Pairing of 18 active spin-½ atoms in shells of a circular trap: quasi-spin bounds

Above one frozen level, the model keeps four levels at ε = 0, 1, 2, 3 (in model units), with room for Ω = 2, 3, 4, 5 time-reversed pairs. All 18 spin-½ atoms are paired (seniority 0). With p_j pairs in level j, and S₊ = Σ S_j₊ creating a pair in any state,
H = 2 p₂ + 4 p₃ + 6 p₄ − G S₊S₋, G = 0.6.
Bound the lowest energy E in this sector.

Bounds are rounded outwards (lower ones down, upper ones up), and the terms that go into them to the safe side. Gaps come from the printed numbers, unless stated otherwise.

The levels are quasi-spins 1, 3/2, 2, 5/2, with S_j₊S_j₋ = p_j(Ω_j − p_j + 1). The Fermi sea p = (2, 3, 4, 0) gives E ≤ 22 − 0.6·(2·1 + 3·1 + 4·1) = 16.6. The total quasi-spin is ≤ 7, so its Casimir gives S₊S₋ ≤ 9·6 = 54 and E ≥ 22 − 0.6·54 = −10.4. The state φ that attains 54 fills each level to 9/14, and has energy (9/14)·52 − 32.4 ≤ 1.03.

Cauchy–Schwarz. Here the hole ordering S₊S₋ = S₋S₊ + 4 does better. With weights w = 0.14, 0.22, 0.28, 0.36 of sum 1, S₋S₊ ≤ Σ S_j₋S_j₊/w_j, so H ≥ Σ f_j(p_j) − 2.4 with convex f_j:
f₁ = −(0.6/0.14)(p + 1)(2 − p), increments 0, 8.57
f₂ = 2 p − (0.6/0.22)(p + 1)(3 − p), increments −0.73, 4.73, 10.18
f₃ = 4 p − (0.6/0.28)(p + 1)(4 − p), increments −0.29, 4.00, 8.29, 12.57
f₄ = 6 p − (0.6/0.36)(p + 1)(5 − p), increments 1.00, 4.33, 7.67, 11.00, 14.33
The 9 smallest increments end at 8.29 (next: 8.57) and give p = (1, 2, 3, 3), so E ≥ −8.572 − 4.182 + 3.428 + 4.666 − 2.4 ≥ −7.06.

Pair vibrations (RPA). Close the lowest three levels, with nine pairs and energy 22. Let b = S_j₋/√Ω_j above and S_j₊/√Ω_j below. Then b†b is at most the number of excitations and [b, b†] ≤ 1, so Bogoliubov's sum of squares for true bosons, if stable, still bounds H from below. Give the bosons the coupling 0.095, and bound the other 0.505 of G by the Casimir. The modes solve
2/z + 3/(z − 2) + 4/(z − 4) + 5/(6 − z) = 1/0.095.
At z = 4.847 the left side is at most 0.4127 + 1.0538 + 4.7226 + 4.3366 < 1/0.095, so this chemical potential is stable, and the roots below that are ≤ 0.163, 2.283 and 4.847. Their shifts from the closed levels give the zero-point energy, so E ≥ 22 − (0.163 − 0) − (2.283 − 2) − (4.847 − 4) − 0.505·54 ≥ −6.57.

Two-level pieces. Write H as a sum of three pieces, each with one step of the spectrum and a share of G, so that E is at least the sum of their minima. With q pairs above level k, a piece is tridiagonal in q, for two quasi-spins that Perron–Frobenius makes maximal.
k | piece | quasi-spins | q | lowest ≥
1 | 2 q − 0.114 S₊S₋ | 1, 6 | 7 to 9 | 8.563
2 | 2 q − 0.228 S₊S₋ | 5/2, 9/2 | 4 to 9 | −1.660
3 | 2 q − 0.258 S₊S₋ | 9/2, 5/2 | 0 to 5 | −8.423
Piece 1 has diagonal (8.984, 11.212, 13.896) and off-diagonal −0.114·(√80, √72). Shifted by −8.563, its pivots are 0.421, 0.179, 0.12 > 0.
Piece 2 has diagonal (1.388, 2.476, 4.476, 7.388, 11.212, 15.948) and off-diagonal −0.228·(√125, √192, √189, √128, √45). Shifted by 1.660, its pivots are 3.05, 2.00, 1.16, 0.547, 0.712, 14 > 0.
Piece 3 has diagonal (−2.322, −3.418, −3.482, −2.514, −0.514, 2.518) and off-diagonal −0.258·(√45, √128, √189, √192, √125). Shifted by 8.423, its pivots are 6.10, 4.51, 3.05, 1.79, 0.765, 0.065 > 0.
Summing all three, E ≥ −1.52.

Barta. No off-diagonal element of H is positive, so E is at least the least local energy Hψ/ψ of any ψ > 0. With the amplitude Π x_j^p_j on each placement of the 9 pairs, Hψ/ψ = Σ 2ε_j p_j − G[9 + (Σ p_j/x_j)(Σ (Ω_j − p_j) x_j)]. For x = 1, 0.822, 0.675, 0.515, the five lowest of the 41 fillings p and the highest are
(0, 0, 4, 5): 46 − 0.6·(9 + 15.635·4.466) ≥ −1.30
(2, 2, 0, 5): 34 − 0.6·(9 + 14.142·3.522) ≥ −1.29
(2, 3, 4, 0): 22 − 0.6·(9 + 11.576·2.575) ≥ −1.29
(2, 3, 0, 4): 30 − 0.6·(9 + 13.417·3.215) ≥ −1.29
(1, 3, 0, 5): 36 − 0.6·(9 + 14.359·3.7) ≥ −1.28
(0, 3, 4, 2): 34 − 0.6·(9 + 13.46·3.545) ≥ −0.03
So E ≥ −1.30.

The projected BCS state (S₁₊ + 0.81 S₂₊ + 0.64 S₃₊ + 0.5 S₄₊)⁹|0⟩/9! has a squared norm of about 1.56, the t⁹ coefficient of (1 + t)² (1 + 0.6561 t)³ (1 + 0.4096 t)⁴ (1 + 0.25 t)⁵. It has ⟨p⟩ ≈ 1.64, 2.24, 2.56, 2.55 and, from unrounded values, Σ 2ε_j⟨p_j⟩ ≤ 30.04404 and ⟨S₊S₋⟩ ≥ 51.28466, so E ≤ 30.04404 − 0.6·51.28466 ≤ −0.7267. Barta's least and greatest local energies Hψ/ψ for a converged ψ > 0 (41 components, 10 ms) give −0.7283 ≤ E ≤ −0.7282, with ⟨p⟩ ≈ 1.64, 2.24, 2.57, 2.54. That upper bound is a gain of 17.3282 on the sea, of which this projected state misses 0.0087%.

The column G = 0.6 gives the gap from each lower bound above to −0.7282, as a share of that gain. The other two use their own gains, and retuned, unrounded bounds.
method | G = 0.15 | G = 0.6 | G = 2.4 | time
Casimir | 627% | 56% | 11% | <1 ms
Cauchy–Schwarz | 60% | 37% | 33% | 20 ms
bosons | 214% | 34% | 7.4% | 40 ms
two-level pieces | 82% | 4.6% | 0.24% | 20 ms
Barta | 91% | 3.3% | 0.17% | 10 ms